Exactly solvable pieces for the spin-1/2 Heisenberg model on the stacked martini lattice, J = (2/3, 1/3, 1, 1)

Spins 1/2 sit on the infinite stacked martini lattice (identical layers directly above each other). Its 3D cell has four sites (A1 to A3, B), and B(0,−1,0) is B shifted by (0,−1,0) cells. Each cell's ten bonds form four symmetry classes:
class 1, J₁ = 2/3: A1–A2, A1–A3, A2–A3 (in a layer, making triangles)
class 2, J₂ = 1/3: A1–B(0,−1,0), A2–B(−1,0,0), A3–B (in a layer, making three-arm stars)
class 3, J₃ = 1: A1–A1(0,0,1), A2–A2(0,0,1), A3–A3(0,0,1) (between layers, making chains)
class 4, J₄ = 1: B–B(0,0,1) (between layers, making chains)
H = Σ J Sᵢ·Sⱼ counts each bond once, with ħ = 1. Bound the ground-state energy per site, e.

Decimal bounds are rounded outwards (lower ones down, upper ones up). Gaps and percentages come from the printed numbers.

Let cₖ be the mean of ⟨S·S⟩ over class k. The classes have 3/4, 3/4, 3/4 and 1/4 bonds per site, so e = (1/2)c₁ + (1/4)c₂ + (3/4)c₃ + (1/4)c₄. An operator inequality on a small piece, averaged over its symmetry copies, constrains c₁, c₂, c₃ and c₄ in any state. Minimizing e under such constraints gives a lower bound. A piece's sites are numbered as listed, and a sum of spins shares its letter with its quantum number.

Single bonds allow −3/4 ≤ c₁, c₂, c₃, c₄ ≤ 1/4, so e ≥ −21/16, with the optimum c = (−3/4, −3/4, −3/4, −3/4).

Stars.
(a) On the three-arm star {A1, A1(0,0,1), A1(0,0,−1), B(0,−1,0)}, K = S₂+S₃+S₄ and T = S₁+K give S₁·K = (1/2)T(T+1) − (1/2)K(K+1) − 3/8, with minimum −5/4 at (K, T) = (3/2, 1) (next −3/4 at (1/2, 0), then 1/4 at (1/2, 1)). Its bonds 1–4 (class 2) and 1–2, 1–3 (class 3) give c₂ + 2c₃ ≥ −5/4, which the last optimum's −9/4 violates.
(b) The three-arm star {B, A3, B(0,0,1), B(0,0,−1)} has the levels of (a). Its bonds 1–2 (class 2) and 1–3, 1–4 (class 4) give c₂ + 2c₄ ≥ −5/4, which the last optimum's −9/4 violates.
(c) On the four-arm star {A1, A2, A3, A1(0,0,1), A1(0,0,−1)}, K = S₂+S₃+S₄+S₅ and T = S₁+K give S₁·K = (1/2)T(T+1) − (1/2)K(K+1) − 3/8, with minimum −3/2 at (K, T) = (2, 3/2) (next −1 at (1, 1/2), then 0 at (0, 1/2)). Its bonds 1–2, 1–3 (class 1) and 1–4, 1–5 (class 3) give 2c₁ + 2c₃ ≥ −3/2, which the last optimum's −3 violates.
By (a), (b) and (c), e = (1/8)(c₂ + 2c₃) + (1/8)(c₂ + 2c₄) + (1/4)(2c₁ + 2c₃) ≥ −5/32 − 5/32 − 3/8 = −11/16, now at c = (−1/4, −1/4, −1/2, −1/2).

Simplices gain nothing, as c = (−1/4, −1/4, −1/2, −1/2) still satisfies the one inequality kept for these pieces: 3c₁ ≥ −3/4, from equal weights on the triangle {A1, A2, A3}.

Complete multipartite pieces gain nothing, as c = (−1/4, −1/4, −1/2, −1/2) still satisfies both inequalities kept for these pieces: 2c₁ + 2c₃ ≥ −2, from equal weights on the square {A1, A2(0,0,1), A2, A1(0,0,1)} (opposite corners first); and 2c₂ + c₃ + c₄ ≥ −2, from equal weights on the square {A1, B(0,−1,1), A1(0,0,1), B(0,−1,0)} (opposite corners first).

Pieces with weighted inner bonds.
(d) On the 5-site piece {A1, A1(0,0,1), A1(0,0,−1), A2, A3}, K = S₄+S₅, L = S₂+S₃+K and T = S₁+L give 2S₁·L + S₄·S₅ = T(T+1) − L(L+1) + (1/2)K(K+1) − 3/2, with minimum −11/4 at (K, L, T) = (0, 1, 1/2) and (1, 2, 3/2) (next −7/4 at (1, 1, 1/2)). Its bonds 1–4, 1–5, 4–5 (class 1) and 1–2, 1–3 (class 3), counted with their weights, give 5c₁ + 4c₃ ≥ −11/4, which the last optimum's −13/4 violates.
The new optimum also rests on a piece of an earlier kind.
(e) On the two-arm star {A1, A1(0,0,1), A1(0,0,−1)}, K = S₂+S₃ and T = S₁+K give S₁·K = (1/2)T(T+1) − (1/2)K(K+1) − 3/8, with minimum −1 at (K, T) = (1, 1/2) (next 0 at (0, 1/2), then 1/2 at (1, 3/2)). Its two bonds of class 3 give 2c₃ ≥ −1, which the last optimum's −1 just meets.
By (e), (a), (b) and (d), e = (1/20)(2c₃) + (1/8)(c₂ + 2c₃) + (1/8)(c₂ + 2c₄) + (1/10)(5c₁ + 4c₃) ≥ −1/20 − 5/32 − 5/32 − 11/40 = −51/80, now at c = (−3/20, −1/4, −1/2, −1/2).

Trial states give upper bounds.
Point the spins in a plane, with A1 at 0°, A2 at 120°, A3 at 240°, B at 60°, and turn them by 120°, 240° and 180° per cell along the three axes. Then c₁ = (1/4)cos 120°, c₂ = (1/4)cos 180°, c₃ = (1/4)cos 180° and c₄ = (1/4)cos 180°, so e ≤ −3/8 = −0.375.
Put A2 and B down and A1 and A3 up, reversing with each step along the first or third axis. Then 2 of 3, 3 of 3, 3 of 3 and 1 of 1 bonds are antiparallel, so c = (−1/12, −1/4, −1/4, −1/4) and e ≤ −17/48 < −0.3541.
On each antiparallel bond of class 1, 3 or 4, with i up and j down, now apply exp(−2iθ SˣᵢSʸⱼ), and write s = sin θ, u = cos θ. These gates commute, and a partner of spin S shortens a site's mean spin by u^(2S). Summing 2S over a site's partners gives m = 3 (A1, A3), 4 (A2) and 2 (B). With g = uᵐ⁻¹, a gated bond's ⟨S·S⟩ is multiplied by gᵢgⱼ + s(gᵢ + gⱼ), and any other's by u^(2S) for each partner that its ends don't share:
  c₁ = (1/12)u⁴ − (1/6)u⁵ − (1/6)su² − (1/6)su³
  c₂ = −(1/6)u⁵ − (1/12)u⁶
  c₃ = −(1/6)u⁴ − (1/12)u⁶ − (1/3)su² − (1/6)su³
  c₄ = −(1/4)u² − (1/2)su
At s = 0.33, c ≈ (−0.1540, −0.1839, −0.3356, −0.3785) and e ≤ −0.4693.
Or isolate the bonds {A1, A1(0,0,1)}, {A2, A2(0,0,1)}, {A3, A3(0,0,1)} and {B, B(0,0,1)}, repeated by (1,0,0), (0,1,0) and (0,0,2). Rotation-averaged ground states make all other bonds vanish. So e ≤ (−4 × 3/4)/8 = −3/8 = −0.375.

Each row keeps the pieces above it, except in the last column. Gaps run from the exact fractions above to the −0.4693 of the gated state, relative to its magnitude.
pieces added | inequalities kept for these pieces (the strongest for each left side) | e ≥ | gap | e ≥ from these and single bonds
single bonds | 8 | −1.3125 | 180% | −1.3125
stars | 20 | −0.6875 | 46% | −0.6875
simplices | 1 | −0.6875 | 46% | −1.0625
complete multipartite pieces | 2 | −0.6875 | 46% | −0.9375
pieces with weighted inner bonds | 11 | −0.6375 | 36% | −0.8125
The last column also rests on:
  5c₁ + 2c₂ + 4c₃ ≥ −13/4, from weights 2 (1–2, 1–3, 1–4, 1–5, 1–6) and 1 (5–6) on the 6-site piece {A1, A1(0,0,1), A1(0,0,−1), B(0,−1,0), A2, A3}
  for simplices, e = (1/4)c₂ + (3/4)c₃ + (1/4)c₄ + (1/6)(3c₁) ≥ −3/16 − 9/16 − 3/16 − 1/8 = −17/16
  for complete multipartite pieces, e = (1/8)c₃ + (1/8)c₄ + (1/4)(2c₁ + 2c₃) + (1/8)(2c₂ + c₃ + c₄) ≥ −3/32 − 3/32 − 1/2 − 1/4 = −15/16
  for pieces with weighted inner bonds, e = (1/20)c₂ + (7/20)c₃ + (1/4)c₄ + (1/10)(5c₁ + 2c₂ + 4c₃) ≥ −3/80 − 21/80 − 3/16 − 13/40 = −13/16
Of the inequalities kept in all rows together, 25 aren't printed above, as no bound in the table needs them.

So −0.6375 ≤ e ≤ −0.4693. The gated state leaves slack 0.3288 in (e), 0.3949 in (a), 0.3091 in (b) and 0.6376 in (d). Multiplied by 1/20, 1/8, 1/8 and 1/10, that is 10%, 29%, 23% and 38% of the gap of 0.1682. With e ≤ −0.4693, single bonds and the lettered inequalities force −0.678 ≤ c₁ ≤ 0.187; −0.500 ≤ c₃ ≤ 0.160.

Varying J₁ alone also uses:
  2c₂ + 2c₄ ≥ −3/2, from equal weights on the four-arm star {B, A3, A1(0,1,0), B(0,0,1), B(0,0,−1)}
  3c₁ ≥ −3/4, as above
The bound is then a broken line:
J₁ | optimal c | e ≥
0 to 5/4 | (−3/20, −1/4, −1/2, −1/2) | −9/16 − (9/80)J₁
5/4 to 2 | (−1/4, −1/4, −3/8, −1/2) | −15/32 − (3/16)J₁